Keeping one direction of a positive remainder for a linear rotor in an axial field

(a) A linear rotor has H = L² + V with V = 2 cos θ − cos²θ, in units of its rotational constant. E₀ is its lowest energy with L_z = 1. Compare V with a solvable potential, then improve that bound by the Cauchy–Schwarz inequality.
(b) As in (a), with V = 4 cos θ − cos²θ.
(c) As in (a), with V = 6 cos θ − cos²θ.

Bounds are rounded outwards (lower ones down, upper ones up). Percentages come from the rounded numbers as printed.

(a) Writing ψ = f(θ) sin θ e^(iϕ) turns H into −∇² + V on f, where ∇²f = f″ + 3f′ cot θ, with weight sin³θ, and V gains the constant 2. With c = cos θ ∈ [−1, 1] and the constant 2 included, V = −c² + 2c + 2.

Without V, H₀ has the levels n(n + 3), with φ = 1 at energy e₀ = 0 and a gap Δ = 4 above it. The remainder P = V + 1 is nonnegative,
  V + 1 = −c² + 2c + 3 = (c + 1)(3 − c) ≥ 0
and dropping it gives E₀ ≥ −1.

Keep instead P ≥ |Pφ⟩⟨Pφ|/⟨P⟩ and H₀ ≥ e₀ + Δ(1 − |φ⟩⟨φ|). Their sum exceeds e₀ by at least the lower eigenvalue δ of a 2 × 2 matrix on the span of φ and Pφ, with trace Δ + ⟨P²⟩/⟨P⟩ and determinant Δ⟨P⟩. Averaging over the normalized measure, ⟨cⁿ⁺²⟩/⟨cⁿ⟩ = (n + 1)/(n + 5) and odd moments vanish, so ⟨c²⟩ = 1/5 and ⟨c⁴⟩ = 3/35. Then
  ⟨P⟩ = ⟨−c² + 2c + 3⟩ = −1/5 + 3 = 14/5
  ⟨P²⟩ = ⟨c⁴ − 4c³ − 2c² + 12c + 9⟩ = 3/35 − 2/5 + 9 = 304/35
  trace = 4 + (304/35)/(14/5) = 348/49 and determinant = 56/5
so E₀ ≥ −1 + δ = −1 + 174/49 − √((174/49)² − 56/5) > 1.3636. From above, φ itself gives E₀ ≤ −1 + 14/5 = 9/5 = 1.8.

Take f = 1 − c/2 + c²/4, so that f′ = (1/2 − c/2) sin θ. With ⟨c⁶⟩ = 1/21 as well,
  norm = ⟨c⁴/16 − c³/4 + 3c²/4 − c + 1⟩ = 3/560 + 3/20 + 1 = 647/560
  kinetic = ⟨−c⁴/4 + c³/2 − c/2 + 1/4⟩ = −3/140 + 1/4 = 8/35
  potential = ⟨−c⁶/16 + 3c⁵/8 − 9c⁴/8 + 2c³ − 3c²/2 + 2⟩ = −1/336 − 27/280 − 3/10 + 2 = 2689/1680
and E₀ ≤ (8/35 + 2689/1680)/(647/560) = 3073/1941 < 1.5833.

So 1.3636 ≤ E₀ ≤ 1.5833, a gap of 4.8% of the height above the bottom of the well (4.58). Numerically (uncertified) E₀ ≈ 1.58017. On the same scale the lower bounds −1.0000 and 1.3636 miss it by 56% and 4.7%, and the upper bounds 1.8000 and 1.5833 by 4.8% and 0.068%. The projection recovers 92% of what dropping P lost.

(b) With c = cos θ ∈ [−1, 1] and the constant 2 included, V = −c² + 4c + 2.

Without V, H₀ has the levels n(n + 3), with φ = 1 at energy e₀ = 0 and a gap Δ = 4 above it. The remainder P = V + 3 is nonnegative,
  V + 3 = −c² + 4c + 5 = (c + 1)(5 − c) ≥ 0
and dropping it gives E₀ ≥ −3.

Averaging over the normalized measure, ⟨cⁿ⁺²⟩/⟨cⁿ⟩ = (n + 1)/(n + 5) and odd moments vanish, so ⟨c²⟩ = 1/5 and ⟨c⁴⟩ = 3/35. Then
  ⟨P⟩ = ⟨−c² + 4c + 5⟩ = −1/5 + 5 = 24/5
  ⟨P²⟩ = ⟨c⁴ − 8c³ + 6c² + 40c + 25⟩ = 3/35 + 6/5 + 25 = 184/7
  trace = 4 + (184/7)/(24/5) = 199/21 and determinant = 96/5
so E₀ ≥ −3 + δ = −3 + 199/42 − √((199/42)² − 96/5) > −0.065. From above, φ itself gives E₀ ≤ −3 + 24/5 = 9/5 = 1.8.

Take f = 1 − c + c², so that f′ = (1 − 2c) sin θ. With ⟨c⁶⟩ = 1/21 as well,
  norm = ⟨c⁴ − 2c³ + 3c² − 2c + 1⟩ = 3/35 + 3/5 + 1 = 59/35
  kinetic = ⟨−4c⁴ + 4c³ + 3c² − 4c + 1⟩ = −12/35 + 3/5 + 1 = 44/35
  potential = ⟨−c⁶ + 6c⁵ − 9c⁴ + 10c³ − 3c² + 2⟩ = −1/21 − 27/35 − 3/5 + 2 = 61/105
and E₀ ≤ (44/35 + 61/105)/(59/35) = 193/177 < 1.091.

So −0.065 ≤ E₀ ≤ 1.091, a gap of 19% of the height above the bottom of the well (6.00). Numerically (uncertified) E₀ ≈ 1.0000. On the same scale the lower bounds −3.000 and −0.065 miss it by 67% and 18%, and the upper bounds 1.800 and 1.091 by 13% and 1.5%. The projection recovers 73% of what dropping P lost. Temple's inequality can't use this φ and this gap, because ⟨P⟩ ≥ Δ.

(c) With c = cos θ ∈ [−1, 1] and the constant 2 included, V = −c² + 6c + 2.

Without V, H₀ has the levels n(n + 3), with φ = 1 at energy e₀ = 0 and a gap Δ = 4 above it. The remainder P = V + 5 is nonnegative,
  V + 5 = −c² + 6c + 7 = (c + 1)(7 − c) ≥ 0
and dropping it gives E₀ ≥ −5.

Averaging over the normalized measure, ⟨cⁿ⁺²⟩/⟨cⁿ⟩ = (n + 1)/(n + 5) and odd moments vanish, so ⟨c²⟩ = 1/5 and ⟨c⁴⟩ = 3/35. Then
  ⟨P⟩ = ⟨−c² + 6c + 7⟩ = −1/5 + 7 = 34/5
  ⟨P²⟩ = ⟨c⁴ − 12c³ + 22c² + 84c + 49⟩ = 3/35 + 22/5 + 49 = 1872/35
  trace = 4 + (1872/35)/(34/5) = 1412/119 and determinant = 136/5
so E₀ ≥ −5 + δ = −5 + 706/119 − √((706/119)² − 136/5) > −1.90. From above, φ itself gives E₀ ≤ −5 + 34/5 = 9/5 = 1.8.

Take f = 1 − 2c + c², so that f′ = (2 − 2c) sin θ. With ⟨c⁶⟩ = 1/21 as well,
  norm = ⟨c⁴ − 4c³ + 6c² − 4c + 1⟩ = 3/35 + 6/5 + 1 = 16/7
  kinetic = ⟨−4c⁴ + 8c³ − 8c + 4⟩ = −12/35 + 4 = 128/35
  potential = ⟨−c⁶ + 10c⁵ − 28c⁴ + 32c³ − 13c² − 2c + 2⟩ = −1/21 − 12/5 − 13/5 + 2 = −64/21
and E₀ ≤ (128/35 − 64/21)/(16/7) = 4/15 < 0.27.

So −1.90 ≤ E₀ ≤ 0.27, a gap of 30% of the height above the bottom of the well (7.17). Numerically (uncertified) E₀ ≈ 0.172. On the same scale the lower bounds −5.00 and −1.90 miss it by 72% and 29%, and the upper bounds 1.80 and 0.27 by 23% and 1.4%. The projection recovers 60% of what dropping P lost. Temple's inequality can't use this φ and this gap, because ⟨P⟩ ≥ Δ.